A two-dimensional donor in a magnetic field, with a flux line: moment bounds

In effective atomic units H = ½(p + A)² − 1/r in the continuum plane, with A_φ = 0.1r + 0.5/r and no spin. Enclose E, the lowest level that goes as e^(imφ) with m = 0 and vanishes at the origin.

Bounds are rounded outwards (lower ones down, upper ones up). Gaps and percentages come from the printed numbers.

The radial potential is 0.125/r² − 1/r + 0.05 + 0.005r². Without the charge, the lowest radial function is g = r^(1/2) exp(−0.05r²), at 0.2. Write E = 0.2 − b. Then b > 0, and dropping the r² term gives b ≤ 0.65.

The true radial function ψ is positive, so μⱼ = ∫rʲgψ dr are moments of a positive measure. Testing the equation against rʲg gives (b + 0.1j)μⱼ₊₁ = μⱼ + ½j(j + 1)μⱼ₋₁. From μ₀ = 1,
  μ₁ = 1/b
  μ₂ = (μ₁ + μ₀)/(b + 0.1) = (10 + 10b)/[b(1 + 10b)]
  μ₃ = (μ₂ + 3μ₁)/(b + 0.2) = (65 + 200b)/[b(1 + 10b)(1 + 5b)]
  μ₄ = (μ₃ + 6μ₂)/(b + 0.3) = (1250 + 5600b + 3000b²)/[b(1 + 10b)(1 + 5b)(3 + 10b)]
  μ₅ = (μ₄ + 10μ₃)/(b + 0.4) = (16000 + 90500b + 115000b²)/[b(1 + 10b)(1 + 5b)(3 + 10b)(2 + 5b)]
  μ₆ = (μ₅ + 15μ₄)/(b + 0.5) = (107000 + 704500b + 1250000b² + 450000b³)/[b(1 + 10b)(1 + 5b)(3 + 10b)(2 + 5b)(1 + 2b)]

So every Hankel determinant of the moments is positive. Each is cleared of positive factors here, and solved within the interval left so far.
  μ₀μ₂ − μ₁²: −1 + 10b² > 0, so b ≥ 0.31622.
  μ₁μ₃ − μ₂²: −7 + 30b + 180b² − 100b³ > 0, which gains nothing at this precision.
  3×3, from μ₀ to μ₄: −14 + 55b + 220b² − 4080b³ − 12800b⁴ + 13000b⁵ + 50000b⁶ > 0, so b ≥ 0.51147.
  3×3, from μ₁ to μ₅: 14 − 7165b − 20770b² + 216600b³ + 842000b⁴ − 10000b⁵ − 1700000b⁶ > 0, which gains nothing at this precision.
  4×4, from μ₀ to μ₆: −5164 − 92748b − 619435b² − 867480b³ + 27095800b⁴ + 252133200b⁵ + 618190000b⁶ − 2148080000b⁷ − 14203100000b⁸ − 20892000000b⁹ + 16620000000b¹⁰ + 67200000000b¹¹ + 45000000000b¹² > 0, so b ≥ 0.60869.

Exact root isolation continues this, with abs(b) taken at the last upper bound:
last moment | degree in b | b ≥ | b ≤ | gap/abs(b) | seconds
μ₂ | 2 | 0.31 | 0.65 | 0.53 | <0.001
μ₃ | 3 | 0.31 | 0.65 | 0.53 | <0.001
μ₄ | 6 | 0.51 | 0.65 | 0.22 | 0.002
μ₅ | 6 | 0.51 | 0.65 | 0.22 | 0.004
μ₆ | 12 | 0.608 | 0.650 | 0.066 | 0.006
μ₇ | 14 | 0.608 | 0.650 | 0.066 | 0.007
μ₈ | 20 | 0.631 | 0.650 | 0.030 | 0.01
μ₉ | 22 | 0.6316 | 0.6379 | 0.0099 | 0.02
μ₁₀ | 30 | 0.6351 | 0.6379 | 0.0044 | 0.03
μ₁₁ | 33 | 0.63517 | 0.63592 | 0.0012 | 0.05
μ₁₂ | 42 | 0.63562 | 0.63592 | 4.7e-4 | 0.08
μ₁₃ | 45 | 0.635623 | 0.635703 | 1.3e-4 | 0.1
μ₁₄ | 56 | 0.635673 | 0.635703 | 4.7e-5 | 0.2
So −0.435703 ≤ E ≤ −0.435673. First-order theory gives b ≈ √0.1·Γ(1)/Γ(3/2) ≈ 0.3568, which understates the binding by 44%.